Sharing the kinetic energy among the terms of the potential 0.5 ln r + 4r + r²

In the continuum in three dimensions, H = −∇² + V(r) (ħ = 1, mass ½), with V(r) = 0.5 ln r + 4r + r². Bound the lowest level E for ℓ = 0, ℓ = 2 and ℓ = 4 by splitting H into three one-term problems. Errors, in brackets, are relative to the kinetic energy.

Bounds are rounded outwards (lower ones down, upper ones up), and the scaled levels ε are rounded down. Errors come from the printed numbers.

Give each term a share x of T = −∇². The lowest level of a sum is at least the sum of the lowest levels, which by scaling are 0.5[ε − ½ ln(0.5/x)] for 0.5 ln r, 4^(2/3) x^(1/3) ε for 4r and √x ε for r². Each ε is the level for coefficients of unit size. It depends on λ, where the centrifugal term is (λ² − ¼)/r². For r², ε = 2 + 2λ. Validated node counts bound ε from below in the other cases. The best shares make ⟨T⟩ equal in the pieces' own ground states. Next, λ²/r² can have its own shares y, so that a piece's kinetic part is proportional to x(−d²/dr² − 1/(4r²)) + yλ²/r², and its own λ is λ√(y/x). The best y make the pieces agree on ⟨1/r²⟩ too. Moments are uncertified, as is a piece's slack, which is its energy in the true state minus its lowest level. Errors are measured from the middle of the true level's interval.

For ℓ = 0, λ = 0.5, and the true level has 6.7445276 < E < 6.7445277, ⟨T⟩ ≈ 2.74 and ⟨1/r²⟩ ≈ 3.90. With ε = 1.04433, 2.3381 and 3, equal shares give 0.421 + 4.085 + 1.732, or E ≥ 6.23 (19%), and ⟨T⟩ ≈ 0.750, 4.09 and 2.60. Shares 0.0914, 0.6076 and 0.301 give 0.0973 + 4.9901 + 1.6459, or E ≥ 6.733 (0.42%), with ⟨T⟩ ≈ 2.74, 2.74 and 2.73, and ⟨1/r²⟩ ≈ 4.45, 3.95 and 3.65. With both kinds of share:
term | x | y | own λ | ε | level | ⟨1/r²⟩ | share of slack
0.5 ln r | 0.077 | 0.117 | 0.61634 | 1.13476 | 0.09968 | 3.92 | 44%
4r | 0.603 | 0.621 | 0.50741 | 2.34643 | 4.99521 | 3.91 | 10%
r² | 0.32 | 0.262 | 0.45242 | 2.90484 | 1.64323 | 3.91 | 46%
This sums to E ≥ 6.7381 (0.23%), so y removes 44% of the error. The radial function exp(−½(r/b)²) has ⟨H⟩ ≈ 1.5/b² + 0.00912249 + 0.5 ln b + 4.51352b + 1.5b². At b = 0.74 that is 2.7392 − 0.1414 + 3.3400 + 0.8214, so E ≤ 6.760 (0.56%). The radial function exp(−½(r/b)^1.8) has ⟨H⟩ ≈ 1.24121531/b² + 0.05049044 + 0.5 ln b + 4.942113b + 1.8229296b². At b = 0.673 that is 2.7404192 − 0.1475145 + 3.3260420 + 0.8256577, so E ≤ 6.744605 (0.0028%).

For ℓ = 2, λ = 2.5, and the true level has 13.640807 < E < 13.640808, ⟨T⟩ ≈ 5.41 and ⟨1/r²⟩ ≈ 0.633. With ε = 2.0133, 4.24818 and 7, equal shares give 0.905 + 7.422 + 4.041, or E ≥ 12.36 (24%), and ⟨T⟩ ≈ 0.750, 7.42 and 6.06. Shares 0.0462, 0.5358 and 0.418 give 0.41124 + 8.69448 + 4.52570, or E ≥ 13.6314 (0.17%), with ⟨T⟩ ≈ 5.41, 5.41 and 5.41, and ⟨1/r²⟩ ≈ 0.673, 0.641 and 0.619. With both kinds of share:
term | x | y | own λ | ε | level | ⟨1/r²⟩
0.5 ln r | 0.031 | 0.0517 | 3.2285 | 2.21755 | 0.41362 | 0.634
4r | 0.499 | 0.5493 | 2.6230 | 4.35078 | 8.69576 | 0.633
r² | 0.47 | 0.399 | 2.3034 | 6.60688 | 4.52945 | 0.633
This sums to E ≥ 13.6388 (0.037%), so y removes 79% of the error. The radial function r² exp(−½(r/b)^1.8) has ⟨H⟩ ≈ 2.6757636/b² + 0.340021 + 0.5 ln b + 8.2424334b + 4.590975b². At b = 0.703 that is 5.414235 + 0.163822 + 5.794431 + 2.268901, so E ≤ 13.64139 (0.011%).

For ℓ = 4, λ = 4.5, and the true level has 19.686358 < E < 19.686359, ⟨T⟩ ≈ 7.90 and ⟨1/r²⟩ ≈ 0.323. With ε = 2.49711, 5.79442 and 11, equal shares give 1.147 + 10.124 + 6.351, or E ≥ 17.62 (26%), and ⟨T⟩ ≈ 0.750, 10.1 and 9.53. Shares 0.0316, 0.484 and 0.4844 give 0.55819 + 11.46388 + 7.65587, or E ≥ 19.6779 (0.11%), with ⟨T⟩ ≈ 7.91, 7.90 and 7.90, and ⟨1/r²⟩ ≈ 0.337, 0.327 and 0.319. With both kinds of share:
term | x | y | own λ | ε | level | ⟨1/r²⟩
0.5 ln r | 0.02 | 0.034 | 5.8673 | 2.73007 | 0.56032 | 0.324
4r | 0.43 | 0.494 | 4.8233 | 6.02465 | 11.45851 | 0.323
r² | 0.55 | 0.472 | 4.1687 | 10.3374 | 7.66642 | 0.323
This sums to E ≥ 19.6852 (0.015%), so y removes 86% of the error. The radial function r⁴ exp(−½(r/b)^1.9) has ⟨H⟩ ≈ 4.74379264/b² + 0.4387365 + 0.5 ln b + 9.8656052b + 6.3795576b². At b = 0.775 that is 7.8980939 + 0.3112904 + 7.6458440 + 3.8317218, so E ≤ 19.68696 (0.0076%).